Three Coulomb attractions of strengths 3, 1 and 2 between masses 1, 3 and 4

In the 3D continuum (ħ = 1), three particles with masses 1, 3 and 4 have
H = p₁²/2 + p₂²/6 + p₃²/8 − 3/r₁₂ − 1/r₁₃ − 2/r₂₃.
E is the bottom of the spectrum at zero total momentum.

Final and intermediate bounds are rounded outwards (lower ones down, upper ones up), with their coefficients rounded in the safe direction and the minima after the result to the nearest. Gaps come from the printed bounds.

1. Pairs. If the momentum k is conjugate to a separation r, then ak² − g/r is a hydrogen atom, so at least −g²/(4a). A sum of such terms is at least the sum of their minima. If each particle splits its kinetic energy equally among its pairs, they get a = 1/3, 5/16, 7/48, and E ≥ −(9/(1/3) + 1/(5/16) + 4/(7/48))/4 = −2017/140 ≥ −14.408.

2. Pairs at zero total momentum. Each of these momenta is conjugate to its pair's separation, and is squared using p₁ + p₂ + p₃ = 0:
k₁₂ = 0.8p₁ − p₂/5, k₁₂² = 0.8p₁² + p₂²/5 − 0.16p₃²
k₁₃ = 3p₁/4 − p₃/4, k₁₃² = 3p₁²/4 − 3p₂²/16 + p₃²/4
k₂₃ = 3p₂/8 − 5p₃/8, k₂₃² = −15p₁²/64 + 3p₂²/8 + 5p₃²/8
The kinetic energy is at least 0.524k₁₂² + 0.188k₁₃² + 0.258k₂₃², term by term:
p₁²: 0.8·0.524 + (3/4)·0.188 − (15/64)·0.258 ≤ 1/2
p₂²: 0.2·0.524 − (3/16)·0.188 + (3/8)·0.258 ≤ 1/6
p₃²: −0.16·0.524 + (1/4)·0.188 + (5/8)·0.258 ≤ 1/8
So E ≥ −(9/0.524 + 1/0.188 + 4/0.258)/4 ≥ −9.500.

3. Local energy. The positive ψ = exp(−9r₁₂/4 − 0.8r₁₃ − 24r₂₃/7) cancels every 1/r, and by Barta's inequality E is at least the least value of
Hψ/ψ = −27/8 − 0.4 − 24/7 − 1.8·cos θ₁ − (18/7)·cos θ₂ − (24/35)·cos θ₃,
where θᵢ is the triangle's angle at i. With unit vectors eᵢ along the opposite sides, taken round the triangle, Σ wᵢ cos θᵢ = w₁w₂w₃(Σ 1/wᵢ² − |Σ eᵢ/wᵢ|²)/2. Here that vector's length is at least 35/24 − 7/18 − 5/9 ≥ 0, so the cosine terms are largest on a line with particle 3 in the middle, where they give 18/7 + 1.8 − 24/35 = 129/35. So E ≥ −10.890.

4. A trial state. Any state's mean energy bounds E from above. Put r₁₂ = x + y, r₁₃ = x + z, r₂₃ = y + z, with volume r₁₂r₁₃r₂₃ dx dy dz. For the weight exp(−αx − βy − γz), let Π = αβγ. In units of 1/Π³, the overlap (the integral of 1) is 2(α + β + γ)(αβ + αγ + βγ) − 4Π, and the integral of 1/r₁₂ is 2α²β² + (α + β + γ)Π. By parts, ψ = e^(−F) has ⟨p²⟩ = ⟨∇²F⟩/2. Take ψ = exp(−2r₁₂ − r₁₃ − 7r₂₃/2).
ψ² has (α, β, γ) = (6, 11, 9), Π = 594 and overlap 2·26·219 − 4·594 = 9012. 1/r₁₂ gives 2·66² + 15444 = 24156, 1/r₁₃ gives 2·54² + 15444 = 21276 and 1/r₂₃ gives 2·99² + 15444 = 35046.
Then p₁² gives 2·24156 + 21276 = 69588, p₂² gives 2·24156 + (7/2)·35046 = 170973 and p₃² gives 21276 + (7/2)·35046 = 143937. The kinetic energy is (1/2)·69588 + (1/6)·170973 + (1/8)·143937 = 650253/8 and the net attraction is 3·24156 + 21276 + 2·35046 = 163836.
Multiplying the exponents by λ gives ⟨H⟩ ≤ 9.0193λ² − 18.179λ. At λ ≈ 1.008, E ≤ −18.179²/(4·9.0193) ≤ −9.160.

Result: −9.500 ≤ E ≤ −9.160. Relative to the trial state's total binding, 9.160, the gaps are 57.3% (equal shares), 3.7% (tuned shares) and 18.9% (local energy). A large basis gives −9.186 (uncertified), 0.314 above the lower bound and 0.026 below the upper.

Since ⟨k²⟩ ≥ ⟨1/r⟩², step 2 also shows that the true ground state has Σ a(⟨1/r⟩ − g/(2a))² ≤ 9.500 − 9.160 = 0.34. Hence
⟨1/r₁₂⟩ lies within √(0.34/0.524) of 3/(2·0.524), so between 2.05 and 3.67; the trial state has 2.70.
⟨1/r₁₃⟩ lies within √(0.34/0.188) of 1/(2·0.188), so between 1.31 and 4.01; the trial state has 2.38.
⟨1/r₂₃⟩ lies within √(0.34/0.258) of 2/(2·0.258), so between 2.72 and 5.03; the trial state has 3.92.

Second case. Three particles with masses 1, 3 and 4 have
H = p₁²/2 + p₂²/6 + p₃²/8 − 3/r₁₂ − 1/r₁₃ − 3/r₂₃.

1. Pairs. If each particle splits its kinetic energy equally among its pairs, they get a = 1/3, 5/16, 7/48, and E ≥ −(9/(1/3) + 1/(5/16) + 9/(7/48))/4 = −3217/140 ≥ −22.98.

2. Pairs at zero total momentum.
k₁₂ = 7p₁/8 − p₂/8, k₁₂² = 7p₁²/8 + p₂²/8 − 7p₃²/64
k₁₃ = 0.8p₁ − p₃/5, k₁₃² = 0.8p₁² − 0.16p₂² + p₃²/5
k₂₃ = 0.47p₂ − 0.53p₃, k₂₃² = −0.2491p₁² + 0.47p₂² + 0.53p₃²
The kinetic energy is at least 0.5k₁₂² + 0.164k₁₃² + 0.277k₂₃², term by term:
p₁²: (7/8)·0.5 + 0.8·0.164 − 0.2491·0.277 ≤ 1/2
p₂²: (1/8)·0.5 − 0.16·0.164 + 0.47·0.277 ≤ 1/6
p₃²: −(7/64)·0.5 + 0.2·0.164 + 0.53·0.277 ≤ 1/8
So E ≥ −(9/0.5 + 1/0.164 + 9/0.277)/4 ≥ −14.15.

3. Local energy. The positive ψ = exp(−9r₁₂/4 − 0.8r₁₃ − 36r₂₃/7) cancels every 1/r, and by Barta's inequality E is at least the least value of
Hψ/ψ = −27/8 − 0.4 − 54/7 − 1.8·cos θ₁ − (27/7)·cos θ₂ − (36/35)·cos θ₃,
where θᵢ is the triangle's angle at i. With unit vectors eᵢ along the opposite sides, taken round the triangle, Σ wᵢ cos θᵢ = w₁w₂w₃(Σ 1/wᵢ² − |Σ eᵢ/wᵢ|²)/2. Here that vector's length is at least 35/36 − 7/27 − 5/9 ≥ 0, so the cosine terms are largest on a line with particle 3 in the middle, where they give 27/7 + 1.8 − 36/35 = 162/35. So E ≥ −16.12.

4. A trial state. Take ψ = exp(−3r₁₂/2 − r₁₃ − 4r₂₃).
ψ² has (α, β, γ) = (5, 11, 10), Π = 550 and overlap 2·26·215 − 4·550 = 8980. 1/r₁₂ gives 2·55² + 14300 = 20350, 1/r₁₃ gives 2·50² + 14300 = 19300 and 1/r₂₃ gives 2·110² + 14300 = 38500.
Then p₁² gives (3/2)·20350 + 19300 = 49825, p₂² gives (3/2)·20350 + 4·38500 = 184525 and p₃² gives 19300 + 4·38500 = 173300. The kinetic energy is (1/2)·49825 + (1/6)·184525 + (1/8)·173300 = 463975/6 and the net attraction is 3·20350 + 19300 + 3·38500 = 195850.
Multiplying the exponents by λ gives ⟨H⟩ ≤ 8.6113λ² − 21.809λ. At λ ≈ 1.266, E ≤ −21.809²/(4·8.6113) ≤ −13.80.

Result: −14.15 ≤ E ≤ −13.80. Relative to the trial state's total binding, 13.80, the gaps are 66.5% (equal shares), 2.5% (tuned shares) and 16.8% (local energy). A large basis gives −13.83 (uncertified).

In the trial state at λ = 1.266, ⟨p₁²⟩ ≈ 8.8928, ⟨p₂²⟩ ≈ 32.934 and ⟨p₃²⟩ ≈ 30.931. The pair terms of step 2 then average:
12: 0.5·8.5149 − 3·2.8689 ≈ −4.35, against the minimum −4.50
13: 0.164·8.0310 − 2.7209 ≈ −1.40, against the minimum −1.52
23: 0.277·29.657 − 3·5.4277 ≈ −8.07, against the minimum −8.12

Third case. Three particles with masses 1, 3 and 4 have
H = p₁²/2 + p₂²/6 + p₃²/8 − 3/r₁₂ − 1/r₁₃ − 6/r₂₃.

1. Pairs. If each particle splits its kinetic energy equally among its pairs, they get a = 1/3, 5/16, 7/48, and E ≥ −(9/(1/3) + 1/(5/16) + 36/(7/48))/4 = −9697/140 ≥ −69.27.

2. Pairs at zero total momentum.
k₁₂ = 0.95p₁ − p₂/20, k₁₂² = 0.95p₁² + p₂²/20 − 0.0475p₃²
k₁₃ = p₁, k₁₃² = p₁²
k₂₃ = 0.497p₂ − 0.503p₃, k₂₃² = −0.249991p₁² + 0.497p₂² + 0.503p₃²
The kinetic energy is at least 0.445k₁₂² + 0.149k₁₃² + 0.29k₂₃², term by term:
p₁²: 0.95·0.445 + 0.149 − 0.249991·0.29 ≤ 1/2
p₂²: 0.05·0.445 + 0.497·0.29 ≤ 1/6
p₃²: −0.0475·0.445 + 0.503·0.29 ≤ 1/8
So E ≥ −(9/0.445 + 1/0.149 + 36/0.29)/4 ≥ −37.77.

3. Local energy. The positive ψ = exp(−9r₁₂/4 − 0.8r₁₃ − 72r₂₃/7) cancels every 1/r, and by Barta's inequality E is at least the least value of
Hψ/ψ = −27/8 − 0.4 − 216/7 − 1.8·cos θ₁ − (54/7)·cos θ₂ − (72/35)·cos θ₃,
where θᵢ is the triangle's angle at i. Dropping the square leaves ((54/7)·(72/35)/1.8 + (54/7)·1.8/(72/35) + (72/35)·1.8/(54/7))/2 = 78627/9800. So E ≥ −42.66.

4. A trial state. Take ψ = exp(−r₁₂/2 − r₁₃/2 − 3r₂₃).
ψ² has (α, β, γ) = (2, 7, 7), Π = 98 and overlap 2·16·77 − 4·98 = 2072. 1/r₁₂ gives 2·14² + 1568 = 1960, 1/r₁₃ gives 2·14² + 1568 = 1960 and 1/r₂₃ gives 2·49² + 1568 = 6370.
Then p₁² gives (1/2)·1960 + (1/2)·1960 = 1960, p₂² gives (1/2)·1960 + 3·6370 = 20090 and p₃² gives (1/2)·1960 + 3·6370 = 20090. The kinetic energy is (1/2)·1960 + (1/6)·20090 + (1/8)·20090 = 82075/12 and the net attraction is 3·1960 + 1960 + 6·6370 = 46060.
Multiplying the exponents by λ gives ⟨H⟩ ≤ 3.3010λ² − 22.229λ. At λ ≈ 3.367, E ≤ −22.229²/(4·3.3010) ≤ −37.42.

Result: −37.77 ≤ E ≤ −37.42. Relative to the trial state's total binding, 37.42, the gaps are 85.1% (equal shares), 0.94% (tuned shares) and 14.0% (local energy). A large basis gives −37.46 (uncertified).

Since ⟨k²⟩ ≥ ⟨1/r⟩², step 2 also shows that the true ground state has Σ a(⟨1/r⟩ − g/(2a))² ≤ 37.77 − 37.42 = 0.35. Hence
⟨1/r₁₂⟩ lies within √(0.35/0.445) of 3/(2·0.445), so between 2.48 and 4.26; the trial state has 3.19.
⟨1/r₁₃⟩ lies within √(0.35/0.149) of 1/(2·0.149), so between 1.82 and 4.89; the trial state has 3.19.
⟨1/r₂₃⟩ lies within √(0.35/0.29) of 6/(2·0.29), so between 9.2 and 11.5; the trial state has 10.4.